The lowest π level of CB¹⁰⁺ at R = 0.58, by local energies

In atomic units and in the 3D continuum, one electron has h = −∇²/2 − 6/r₁ − 5/r₂, with the two centres fixed 0.58 apart. Bound its lowest energy E with angular momentum 1 about the axis.

Final and intermediate bounds are rounded outwards (lower ones down, upper ones up), with their coefficients and those of P rounded in the safe direction. Gaps come from the printed bounds.

1. The united atom. Giving the centres 6/11 and 5/11 of the kinetic energy makes h an average of two atoms of charge 11, whose lowest level here has n = 2: E ≥ −11²/8 = −15.125.

2. Separation. Put ξ = (r₁ + r₂)/0.58, η = (r₂ − r₁)/0.58, x = (1 − η)/2 and ψ = ρe^(iφ)·(ξ + c)^σ·e^(βη − pξ)P(x), with σ = 6.38/(2p) − 2. Then hψ/ψ + 2p²/0.58² = (GP/P − f)/(2r₁r₂), where y = 1/(ξ + c),
f = σ[2pc + σ + 3 − 2(p(c² − 1) + c(σ + 1))y + (σ − 1)(c² − 1)y²] and GP = x(1 − x)(4(p² − β²)P + 4βP′ − P″) + (1 − 2x)((4β − 0.58)P − 2P′).
By Barta's inequality, P > 0 and GP ≥ P·max f prove that h, at angular momentum 1, is at least −2p²/R², with R the distance between the centres. P comes from the power series, and a polynomial is nonnegative on [0, 1] if its coefficients' running sums are. Here ρ and φ are cylindrical coordinates.
At p = 1.45, σ = 6.38/2.9 − 2 = 0.2, and c = 0.7 gives f ≤ 1.046 − 0.040y + 0.082y² ≤ 1.051 for 0 < y ≤ 1/1.7.
With β = 0.3, P = 1 − 0.3x + 0.9x² has GP − 1.051P = 0.169 − 0.0207x + 1.0391x² + 6.384x³ − 7.245x⁴, with running sums 0.169, 0.1483, 1.1874, 7.5714, 0.3264.
So E ≥ −2·1.45²/0.58² = −12.5.
At p = 1.397, σ = 6.38/2.794 − 2 ≈ 0.28346, and c = 0.678 gives f ≤ 1.4678 − 0.0654y + 0.1098y² ≤ 1.4679 for 0 < y ≤ 1/1.678.
With β = 0.3, P = 1 − 0.424x + 0.726x² − 0.099x³ + 0.193x⁴ has GP − 1.4679P = 0.0001 + 0.0051456x + 0.005659736x² + 0.0063035x³ + 0.5026056x⁴ + 1.008639312x⁵ − 1.437162148x⁶, with running sums 0.0001, 0.0052456, 0.010905336, 0.017208836, 0.519814436, 1.528453748, 0.0912916.
So E ≥ −2·1.397²/0.58² ≥ −11.6030.
At p = 1.3922, σ = 6.38/2.7844 − 2 ≈ 0.29134, and c = 0.6754 gives f ≤ 1.50678 − 0.06703y + 0.11229y² ≤ 1.50678 for 0 < y ≤ 1/1.6754.
With β = 0.3, P = 1 − 0.4434x + 0.7067x² − 0.1211x³ + 0.1711x⁴ − 0.0025x⁵ + 0.0241x⁶ has GP − 1.50678P = 0.00002 + 0.000201612x + 0.000600732176x² − 0.000203789664x³ + 0.001647096592x⁴ + 0.001773467792x⁵ + 0.188244050704x⁶ − 0.006753302624x⁷ − 0.178168488976x⁸, with running sums 0.00002, 0.000221612, 0.000822344176, 0.000618554512, 0.002265651104, 0.004039118896, 0.1922831696, 0.185529866976, 0.007361378.
So E ≥ −2·1.3922²/0.58² ≥ −11.5234.

3. A trial state. Take ρe^(iφ)·e^(−1.3ξ)Y with Y = 1 + 0.2η + 0.2η² − 0.007η³. The volume element is (ξ² − η²)dξ dη. So for charges Z₁ and Z₂ and a decay rate w in ξ, ⟨h⟩ = 2⟨w²(ξ² − 1) + (1 − η²)Y′²/Y² − R(Z₁ + Z₂)ξ − R(Z₁ − Z₂)η⟩/(R²⟨ξ² − η²⟩), with separate averages over ξ and η. The prefactor is harmonic, so it only changes the weights. The weight (ξ² − 1)e^(−2.6ξ) on ξ > 1 gives ⟨ξ⟩ = 439/234 and ⟨ξ²⟩ = 5911/1521. Also
Y² = 1 + 0.4η + 0.44η² + 0.066η³ + 0.0372η⁴ − 0.0028η⁵ + 0.000049η⁶ and (1 − η²)Y′² = 0.04 + 0.16η + 0.1116η² − 0.1768η³ − 0.151159η⁴ + 0.0168η⁵ − 0.000441η⁶.
The weight (1 − η²)Y² has mean about 0.7274606 on |η| < 1, and gives ⟨η⟩ ≈ 0.07837658, ⟨η²⟩ ≈ 0.2194732 and ⟨(1 − η²)Y′²/Y²⟩ ≈ 0.04521896. So
⟨h⟩ ≈ 2(1.3²·2.886259 + 0.04521896 − 6.38·1.876068 − 0.58·0.07837658)/(0.58²(3.886259 − 0.2194732)), and ⟨h⟩ ≤ −11.4985.

Result: −11.5234 ≤ E ≤ −11.4985. Relative to the trial state's total binding, 11.4985, the gaps are 31.5% (united atom), 8.7% (P of degree 2), 0.91% (P of degree 4) and 0.22% (P of degree 6). Numerical separation gives −11.5025 (uncertified), 0.0209 above the lower bound and 0.004 below the upper. At p = 1.3922, the best functions of ξ and η would have max f ≈ 1.498940 and min GP/P ≈ 1.511856 (uncertified), where the proof has 1.50678 for both.
With the centres' own energy 30/0.58, the total lies between 40.2007 and 40.2257, at least 44.7007 above the separated limit −9/2.

Second case. One electron has h = −∇²/2 − 6/r₁ − 5/r₂, with the two centres fixed 1.2 apart.

1. The united atom. As in the last case.

2. Separation. Put ξ = (r₁ + r₂)/1.2, η = (r₂ − r₁)/1.2, x = (1 − η)/2 and ψ = ρe^(iφ)·(ξ + c)^σ·e^(βη − pξ)P(x), with σ = 13.2/(2p) − 2. Then hψ/ψ + 2p²/1.2² = (GP/P − f)/(2r₁r₂), where y = 1/(ξ + c),
f = σ[2pc + σ + 3 − 2(p(c² − 1) + c(σ + 1))y + (σ − 1)(c² − 1)y²] and GP = x(1 − x)(4(p² − β²)P + 4βP′ − P″) + (1 − 2x)((4β − 1.2)P − 2P′).
At p = 2.7, σ = 13.2/5.4 − 2 ≈ 0.44444, and c = 0.78 gives f ≤ 3.403 − 0.061y + 0.097y² ≤ 3.403 for 0 < y ≤ 1/1.78.
With β = 0.8, P = 1 − 0.8x + 3x² + 0.2x³ + 3.7x⁴ has GP − 3.403P = 0.197 − 0.0376x + 0.471x² + 1.1194x³ + 68.5689x⁴ + 30.94x⁵ − 98.42x⁶, with running sums 0.197, 0.1594, 0.6304, 1.7498, 70.3187, 101.2587, 2.8387.
So E ≥ −2·2.7²/1.2² = −10.125.
At p = 2.55, σ = 13.2/5.1 − 2 ≈ 0.58824, and c = 0.746 gives f ≤ 4.349 − 0.063y + 0.108y² ≤ 4.349 for 0 < y ≤ 1/1.746.
With β = 1, P = 1 − 0.78x + 1.89x² − 0.05x³ + 1.58x⁴ + 0.84x⁵ + 1.21x⁶ has GP − 4.349P = 0.011 + 0.03822x + 0.00259x² + 0.04015x³ + 0.05318x⁴ + 0.02714x⁵ + 54.71431x⁶ − 27.6723x⁷ − 26.6321x⁸, with running sums 0.011, 0.04922, 0.05181, 0.09196, 0.14514, 0.17228, 54.88659, 27.21429, 0.58219.
So E ≥ −2·2.55²/1.2² = −289/32 ≥ −9.032.

3. A trial state. Take ρe^(iφ)·e^(−2.24ξ)Y with Y = 1 + 0.5η + 0.8η² + 0.3η³ + 0.2η⁴. The weight (ξ² − 1)e^(−4.48ξ) on ξ > 1 gives ⟨ξ⟩ = 22819/15344 and ⟨ξ²⟩ ≈ 2.3278. Also
Y² = 1 + η + 1.85η² + 1.4η³ + 1.34η⁴ + 0.68η⁵ + 0.41η⁶ + 0.12η⁷ + 0.04η⁸ and (1 − η²)Y′² = 0.25 + 1.6η + 3.21η² + 2.08η³ − 0.09η⁴ − 2.24η⁵ − 2.73η⁶ − 1.44η⁷ − 0.64η⁸.
The weight (1 − η²)Y² has mean 86948/86625 on |η| < 1, and gives ⟨η⟩ = 5140/21737, ⟨η²⟩ ≈ 0.28935 and ⟨(1 − η²)Y′²/Y²⟩ = 10610/21737. So
⟨h⟩ ≈ 2(2.24²·1.3278 + 0.48811 − 13.2·1.4872 − 1.2·0.23646)/(1.2²(2.3278 − 0.28935)), and ⟨h⟩ ≤ −8.696.

Result: −9.032 ≤ E ≤ −8.696. Relative to the trial state's total binding, 8.696, the gaps are 73.9% (united atom), 16.4% (P of degree 4) and 3.9% (P of degree 6). Numerical separation gives −8.698 (uncertified). At p = 2.55, the best functions of ξ and η would have max f ≈ 4.3426 and min GP/P ≈ 4.8242 (uncertified), where the proof has 4.349 for both.
With the centres' own energy 30/1.2, the total lies between 15.968 and 16.304, at least 20.468 above the separated limit −9/2.